A conformal image of the disc, of degree 7

The region is the image of |z| < 1 under f = z + z²/2 + z³/3 + 3z⁴/16 + 3z⁵/20 + z⁶/24 + z⁷/28. Bound the lowest eigenvalue λ of the continuum −∇² with a hard wall.

Bounds are rounded outwards (lower ones down, upper ones up). Gaps and percentages come from the printed bounds.

Here f′ = 1 + z + z² + 3z³/4 + 3z⁴/4 + z⁵/4 + z⁶/4. As (1 − z)f′ = 1 − z³/4 − z⁵/2 − z⁷/4 has a positive real part, f is close-to-convex and so one-to-one (Kaplan). Pulled back to the disc, with z = r exp(iθ), the problem is −∇²ψ = λ|f′|²ψ. The area is π(1 + 1/2 + 1/3 + 9/64 + 9/80 + 1/96 + 1/112) ≤ 2.10581π, so with j = 2.4048255…, Faber–Krahn gives λ ≥ j²/2.10581 ≥ 2.746. The trial state 1 − r² gives λ ≤ 1/(1/6 + 1/24 + 1/60 + 3/640 + 3/1120 + 1/5376 + 1/8064) ≤ 4.298. The torsion function solves −∇²w₁ = |f′|² term by term:

source | term of w₁ | ∫source×w₁/π
1 | (1 − r²)/4 | 307/1536
r² | (1 − r⁴)/16 | 0.07085
r⁴ | (1 − r⁶)/36 | 0.03681
9r⁶/16 | 9(1 − r⁸)/1024 | 0.01276
9r⁸/16 | 9(1 − r¹⁰)/1600 | 0.00867
r¹⁰/16 | (1 − r¹²)/2304 | 0.00070
r¹²/16 | (1 − r¹⁴)/3136 | 0.00053
2r × cos θ | (r − r³)/4 × cos θ | 0.07796
2r³ × cos θ | (r − r⁵)/12 × cos θ | 0.04065
3r⁵/2 × cos θ | (r − r⁷)/32 × cos θ | 0.01882
9r⁷/8 × cos θ | 9(r − r⁹)/640 × cos θ | 0.00961
3r⁹/8 × cos θ | (r − r¹¹)/320 × cos θ | 0.00232
r¹¹/8 × cos θ | (r − r¹³)/1344 × cos θ | 0.00059
2r² × cos 2θ | (r² − r⁴)/6 × cos 2θ | 59/2304
3r⁴/2 × cos 2θ | 3(r² − r⁶)/64 × cos 2θ | 0.01183
3r⁶/2 × cos 2θ | (r² − r⁸)/40 × cos 2θ | 0.00804
3r⁸/8 × cos 2θ | (r² − r¹⁰)/256 × cos 2θ | 0.00146
3r¹⁰/8 × cos 2θ | 3(r² − r¹²)/1120 × cos 2θ | 0.00111
3r³/2 × cos 3θ | 3(r³ − r⁵)/32 × cos 3θ | 0.00673
3r⁵/2 × cos 3θ | 3(r³ − r⁷)/80 × cos 3θ | 0.00456
r⁷/2 × cos 3θ | (r³ − r⁹)/144 × cos 3θ | 0.00110
3r⁹/8 × cos 3θ | 3(r³ − r¹¹)/896 × cos 3θ | 0.00063
3r⁴/2 × cos 4θ | 3(r⁴ − r⁶)/40 × cos 4θ | 17/6400
r⁶/2 × cos 4θ | (r⁴ − r⁸)/96 × cos 4θ | 0.00064
r⁸/2 × cos 4θ | (r⁴ − r¹⁰)/168 × cos 4θ | 0.00048
r⁵/2 × cos 5θ | (r⁵ − r⁷)/48 × cos 5θ | 1/4608
r⁷/2 × cos 5θ | (r⁵ − r⁹)/112 × cos 5θ | 0.00016
r⁶/2 × cos 6θ | (r⁶ − r⁸)/56 × cos 6θ | 0.00008

The last column adds up to m₁ ≤ 0.54545. The disc with the same torsional rigidity πm₁ has a lower level (Kohler-Jobin), so λ ≥ j²/√(8m₁) ≥ 2.7685. Iterate −∇²wₙ₊₁ = |f′|²wₙ exactly, with mₙ = ∫|f′|²wₙ/π and m₀ = area/π. Then wₙ has the energy m₂ₙ₋₁/m₂ₙ, an upper bound, and the variance m₂ₙ₋₂/m₂ₙ − (m₂ₙ₋₁/m₂ₙ)². From below, Payne–Rayner's (∫ψ)² ≥ (4π/λ)∫ψ² gives λ²ⁿ⁺¹ ≥ 4/m₂ₙ, and Temple can use λ₂ ≥ 5.49, twice Faber–Krahn's bound (Krahn–Szegő).

n | m₂ₙ₋₁ | m₂ₙ | variance | Payne–Rayner | Temple | upper | Temple's gap/upper | time so far
1 | 0.5454468 | 0.1892287 | 2.82 | 2.7649 | 1.801 | 2.883 | 38% | 6 ms
2 | 0.06774398 | 0.02437608 | 0.039 | 2.7734 | 2.764 | 2.7792 | 0.55% | 40 ms
3 | 0.008779214 | 0.003162438 | 0.00132 | 2.7742 | 2.77560 | 2.776091 | 0.018% | 0.1 s

The best mixtures of the first two, three and four iterates put λ in [2.7695, 2.7765], [2.775961, 2.775979] and [2.775978, 2.775979]. Against the last upper bound, Faber–Krahn is 1.1% too low, and Kohler-Jobin 0.27%.